Cutting a C₂₄H₁₄ hydrocarbon with two pentagons and four hexagons into fragments: lower bounds in the Hubbard model

The molecule is C₂₄H₁₄, with the SMILES C1=C2C=CC3=CC=C4C=C5C=CC=CC5=C4C3=C2C2=CC=CC=C12. Its 24 carbons, numbered in that order, have one π orbital each, and the 29 bonds are 1–2–…–24, 1–24, 2–18, 5–17, 8–16, 10–15 and 19–24. The Hamiltonian is H = −t Σ hᵢⱼ + U Σ nᵢ↑nᵢ↓, where hᵢⱼ = Σσ (c†ᵢσ cⱼσ + h.c.) hops along a bond. Here t = 1 and U = 4, so energies are in units of t.

We bound E₀, the lowest energy of this finite lattice model with 24 π electrons, using interacting pieces of at most six atoms.

Bounds are rounded outwards (lower ones down, upper ones up), unless marked “about”. Gaps and percentages come from the printed numbers.

From above, the best determinant found, with Sᶻ = 1, gives −12.704 and a matrix-product state of bond dimension 300 gives E₀ ≤ −15.675, with a hopping energy of −26.9. For a lower bound, put xᵢ = nᵢ − 1 and qᵢ = xᵢ²/2. Since Σxᵢ = 0, the on-site terms equal 4Σqᵢ, and any multiple μΣxᵢ can be subtracted. If H is cut into pieces, E₀ is at least the sum of their lowest eigenvalues, each taken over all electron numbers N and spins S (Anderson's bound).

Start with the pentagons and hexagons. Each term is shared equally among those of the six pieces that contain it. Here μ = 0. Like pieces share a row.

piece | how many | N, S | energy ≥
−(h₁₂ + h₁,₂₄ + h₁₈,₁₉) − (1/2)(h₂,₁₈ + h₁₉,₂₄) + 4q₁ + 2(q₂ + q₁₈ + q₁₉ + q₂₄) | 2 | 5, 1/2 | −2.961
−(h₂₃ + h₃₄ + h₄₅ + h₁₇,₁₈) − (1/2)(h₂,₁₈ + h₅,₁₇) + 2(q₂ + q₅ + q₁₇ + q₁₈) + 4(q₃ + q₄) | 2 | 6, 0 | −3.833
−(h₁₀,₁₁ + h₁₁,₁₂ + h₁₂,₁₃ + h₁₃,₁₄ + h₁₄,₁₅) − (1/2)h₁₀,₁₅ + 2(q₁₀ + q₁₅) + 4(q₁₁ + q₁₂ + q₁₃ + q₁₄) | 2 | 6, 0 | −3.688

So E₀ ≥ −2×2.961 − 2×3.833 − 2×3.688 = −20.964. The pieces' ground states disagree: ⟨h₁₀,₁₅⟩ is 0.40 in {8, 9, 10, 15, 16} but 0.77 in {10, 11, 12, 13, 14, 15} (the symmetry-averaged trial state has 0.91), and ⟨q₁₀⟩ is 0.103 in {8, 9, 10, 15, 16} but 0.130 in {10, 11, 12, 13, 14, 15} (the trial state has 0.131). Moving a little of a term to the piece where it contributes the higher energy raises the sum.

The next table tunes the shares, then adds a free-electron piece that spans the whole graph (its minimum is −Σ|one-electron levels|), and then lets overlapping pieces trade terms Sᵢ·Sⱼ, xᵢxⱼ and longer hops that cancel in the sum. Each entry has its own tuned μ.

pieces | how many | atoms in each | equal | tuned | free piece | trades | gap/hopping energy | seconds
bonds | 29 | 2 | −38.87 | −38.77 | −28.24 | −28.24 | 47% | 4.5
stars (an atom and its neighbours) | 24 | 3–4 | −22.86 | −19.81 | −19.81 | −19.73 | 15% | 4.4
connected triples | 44 | 3 | −25.59 | −23.40 | −22.45 | −22.30 | 25% | 8.2
pentagons and hexagons | 6 | 5–6 | −20.97 | −20.82 | −20.15 | −20.01 | 16% | 6.7
connected sets of four | 78 | 4 | −25.30 | −19.45 | −19.45 | −18.66 | 11% | 69
bonds with all their neighbours | 29 | 4–6 | −22.33 | −18.87 | −18.87 | −17.73 | 7.6% | 92

For the bonds with all their neighbours, the three steps remove 52%, 0% and 17% of the equal shares' gap. The stars end above the pentagons and hexagons, although the latter have up to six atoms. Without the free piece, the tuned bonds do worse than simply dropping U, which gives about −33.37.

Here is a whole certificate on the stars, with the shares from the column “tuned” rounded. Here μ = 0. Copies are images under the twofold symmetry of H. A piece's slack is its mean in the symmetry-averaged trial state less its bound.

piece | copies | N, S | energy ≥ | slack
−0.9h₁₂ − 0.6(h₂₃ + h₂,₁₈) + 1.4q₁ + 4.1q₂ + 0.1q₃ − 0.1q₁₈ | 2 | 3, 1/2 or 5, 1/2 | −1.472 | 0.280
−0.1(h₁₂ + h₁,₂₄) + 1.2q₁ | 2 | tie, 2 to 4 electrons | −0.113 | 0.058
−0.9h₁,₂₄ − 0.5h₁₉,₂₄ − 0.7h₂₃,₂₄ + 1.4q₁ − 0.1q₁₉ + 0.4q₂₃ + 4.1q₂₄ | 2 | 3, 1/2 or 5, 1/2 | −1.454 | 0.331
−0.4h₂₃ − 0.5h₃₄ − 0.1q₂ + 3.1q₃ + 0.7q₄ | 2 | 3, 1/2 | −0.640 | 0.119
−0.4h₂,₁₈ − 0.5(h₁₇,₁₈ + h₁₈,₁₉) + 0.1q₁₇ + 3.9q₁₈ | 2 | tie, 3 to 5 electrons | −0.907 | 0.285
−0.5h₃₄ − 0.4h₄₅ + 0.8q₃ + 3q₄ − 0.1q₅ | 2 | 3, 1/2 | −0.641 | 0.115
−0.6(h₄₅ + h₅₆) − 0.5h₅,₁₇ + 0.3(q₄ + q₆) + 4.2q₅ − 0.1q₁₇ | 1 | 3, 1/2 or 5, 1/2 | −1.127 | 0.237
−0.5(h₅,₁₇ + h₁₆,₁₇ + h₁₇,₁₈) + 0.1(q₁₆ + q₁₈) + 3.9q₁₇ | 1 | 4, 1 | −0.989 | 0.206
−0.3h₁₀,₁₁ − 0.4h₁₁,₁₂ − 0.1q₁₀ + 2.5q₁₁ + 0.4q₁₂ | 2 | 2, 0 or 4, 0 | −0.519 | 0.112
−0.5(h₁₀,₁₅ + h₁₅,₁₆) − 0.7h₁₄,₁₅ + 0.6q₁₄ + 4.2q₁₅ + 0.1q₁₆ | 2 | 4, 1 | −1.108 | 0.232
−0.6h₁₁,₁₂ − 0.5h₁₂,₁₃ + 1.1q₁₁ + 3.8q₁₂ − 0.2q₁₃ | 2 | 2, 0 or 4, 0 | −0.765 | 0.135
−0.5h₁₂,₁₃ − 0.6h₁₃,₁₄ − 0.2q₁₂ + 3.7q₁₃ + 0.8q₁₄ | 2 | 2, 0 or 4, 0 | −0.814 | 0.153
−0.4h₁₃,₁₄ − 0.3h₁₄,₁₅ + 0.5q₁₃ + 2.6q₁₄ − 0.1q₁₅ | 2 | 2, 0 or 4, 0 | −0.495 | 0.107

So E₀ ≥ −2×1.472 − 2×0.113 − 2×1.454 − 2×0.640 − 2×0.907 − 2×0.641 − 1.127 − 0.989 − 2×0.519 − 2×1.108 − 2×0.765 − 2×0.814 − 2×0.495 = −19.972. The slacks of all copies add up to 4.297, which is this certificate's gap, and 15% of that lies in the piece on {1, 19, 23, 24} and its image. The best entry in the table of all the cuts gives −17.73 ≤ E₀ ≤ −15.675.